Ground-state bootstrap of four capacitively coupled Josephson junctions

Superconducting islands 1, 2, 3 and 4 and the ground, 0, are joined by the junctions 1–3, 2–0, 2–3 (area 0.5) and 2–4. A junction of the default area, 1, has capacitance C and Josephson energy 3, in units of e²/2C. A further capacitance C joins each of 1–0, 2–0, 3–0 and 4–0. H = 4nᵀc⁻¹n + V, where c is the capacitance matrix in units of C, nⱼ = −i ∂/∂φⱼ counts Cooper pairs, with no cut-off, and
  V = −3 cos φ₂ − 3 cos(φ₁ − φ₃) − 3 cos(φ₂ − φ₄) − 1.5 cos(φ₂ − φ₃).
Bound the ground energy E₀ on both sides.

Bounds, including derived ones, are rounded outwards (lower ones down, upper ones up). Gaps and growth factors come from the printed numbers.

Here c = [2, 0, −1, 0; 0, 3.5, −0.5, −1; −1, −0.5, 2.5, 0; 0, −1, 0, 2], so the charging energy is (58n₁² + 8n₁n₂ + 48n₁n₃ + 4n₁n₄ + 32n₂² + 16n₂n₃ + 32n₂n₄ + 48n₃² + 8n₃n₄ + 54n₄²)/23. The ground state is invariant under (φ₁, φ₂, φ₃, φ₄) → (−φ₁, −φ₂, −φ₃, −φ₄). For an angle θ, write i[H, θ] = 2κm with [θ, m] = i, and V′ = i[m, V]. The stationarity of m sin tθ is the recursion 2κt⟨m cos tθ m⟩ = ⟨V′ sin tθ⟩ − ½κt³⟨cos tθ⟩. For instance, at t = 1:
  θ = φ₁ − φ₃: κ = 58/23, m = (17n₁ − 2n₂ − 12n₃ − n₄)/29, V′ = (−6 sin φ₂ + 87 sin(φ₁ − φ₃) − 3 sin(φ₂ − φ₄) + 15 sin(φ₂ − φ₃))/29
    ⟨m cos θ m⟩ = (2001 − 1682⟨cos(φ₁ − φ₃)⟩ + 345⟨cos(φ₁ − φ₂)⟩ + 138⟨cos(φ₁ + φ₂ − φ₃)⟩ − 138⟨cos(φ₁ − φ₂ − φ₃)⟩ − 2001⟨cos(2φ₁ − 2φ₃)⟩ + 69⟨cos(φ₁ + φ₂ − φ₃ − φ₄)⟩ − 345⟨cos(φ₁ + φ₂ − 2φ₃)⟩ − 69⟨cos(φ₁ − φ₂ − φ₃ + φ₄)⟩)/6728
  θ = φ₂: κ = 32/23, m = 0.125n₁ + n₂ + 0.25n₃ + 0.5n₄, V′ = 3 sin φ₂ − 0.375 sin(φ₁ − φ₃) + 1.5 sin(φ₂ − φ₄) + 1.125 sin(φ₂ − φ₃)
    ⟨m cos θ m⟩ = (552 − 256⟨cos φ₂⟩ + 207⟨cos φ₃⟩ + 276⟨cos φ₄⟩ − 552⟨cos 2φ₂⟩ + 69⟨cos(φ₁ + φ₂ − φ₃)⟩ − 69⟨cos(φ₁ − φ₂ − φ₃)⟩ − 276⟨cos(2φ₂ − φ₄)⟩ − 207⟨cos(2φ₂ − φ₃)⟩)/1024

For a real periodic F, H is the local energy ε = (H exp F)/exp F plus a positive form in the operators ∂ⱼ − ∂ⱼF. Take
  F = 0.8 cos φ₂ + 0.6 cos(φ₁ − φ₃) + 0.6 cos(φ₂ − φ₄) + 0.3 cos(φ₂ − φ₃)
  ∂₁F = −0.6 sin(φ₁ − φ₃)
  ∂₂F = −0.8 sin φ₂ − 0.6 sin(φ₂ − φ₄) − 0.3 sin(φ₂ − φ₃)
  ∂₃F = 0.6 sin(φ₁ − φ₃) + 0.3 sin(φ₂ − φ₃)
  ∂₄F = 0.6 sin(φ₂ − φ₄)
  ε = (−1664 − 2170 cos φ₂ − 288 cos φ₃ − 384 cos φ₄ − 1710 cos(φ₁ − φ₃) − 180 cos(φ₁ − φ₂) + 512 cos 2φ₂ − 1830 cos(φ₂ − φ₄) − 765 cos(φ₂ − φ₃) − 108 cos(φ₃ − φ₄) − 96 cos(φ₁ + φ₂ − φ₃) + 96 cos(φ₁ − φ₂ − φ₃) + 384 cos(2φ₂ − φ₄) + 288 cos(2φ₂ − φ₃) + 522 cos(2φ₁ − 2φ₃) − 36 cos(φ₁ + φ₂ − φ₃ − φ₄) + 180 cos(φ₁ + φ₂ − 2φ₃) + 36 cos(φ₁ − φ₂ − φ₃ + φ₄) + 486 cos(2φ₂ − 2φ₄) + 108 cos(2φ₂ − φ₃ − φ₄) + 144 cos(2φ₂ − 2φ₃))/1150
A sum of squares proves ε ≥ −6.2, so E₀ ≥ −6.2.

At level L, an operator O combines products of up to L of V's exponentials, and of up to L − 1 with one nⱼ. Every state has ⟨O†O⟩ ≥ 0, and the ground state is stationary and has ⟨O†[H, O]⟩ ≥ 0 too. The least and greatest ⟨H⟩ that they allow bound E₀, by exactly checked semidefinite duals. The gap is from the lower bound to the best trial energy, relative to the energy gained from V, −E₀ ≈ 4.70.

L | operators | lower, from ⟨O†O⟩ alone | lower | upper | gap | seconds
1 | 13 | −5.50 | −5.26 | none | 0.12 | 0.1
2 | 77 | −4.794 | −4.726 | −2.73 | 0.0049 | 33

Trial states give E₀ ≤ −3.40 (a product state) and E₀ ≤ −4.703 (all |nⱼ| ≤ 6). With constraints left out at level 2:

restriction | lower | distance from the best trial energy grows by
only multiples of one term's angle | −4.735 | ×1.4
⟨O†[H, O]⟩ ≥ 0 only at level 1, stationarity kept | −4.789 | ×3.7
no new operator uses φ₁ − φ₃ | −4.89 | ×8.1

The constraints bound other means too. The last two columns are uncertified.

mean of | certified at level 2, with ⟨H⟩ ≤ the trial energy | an optimum of ⟨O†O⟩ ≥ 0 at level 1 | product state
cos(φ₁ − φ₃) | [0.629, 0.688] | 0.68 | 0.38
cos φ₂ | [0.751, 0.776] | 0.77 | 0.83
cos(φ₂ − φ₃) | [0.45, 0.57] | 0.58 | 0.57
cos(φ₂ − φ₄) | [0.649, 0.701] | 0.70 | 0.52

O = −sin φ₂ − 0.2 sin(φ₁ − φ₃) + 0.3 sin(φ₂ − φ₄) + 0.5 sin(φ₂ − φ₃) has zero mean, ⟨O[H, O]⟩ ≤ 0.893 and ⟨O²⟩ ≥ 0.331, so E₁ − E₀ ≤ 2.698 (diagonalization gives 1.677). Second-order perturbation theory gives −7.34, which is provably too low. The harmonic approximation min V + ½Σω, with min V ≈ −10.5 and ω ≈ 1.69, 2.90, 4.05, 4.27, gives −4.045, which is provably too high.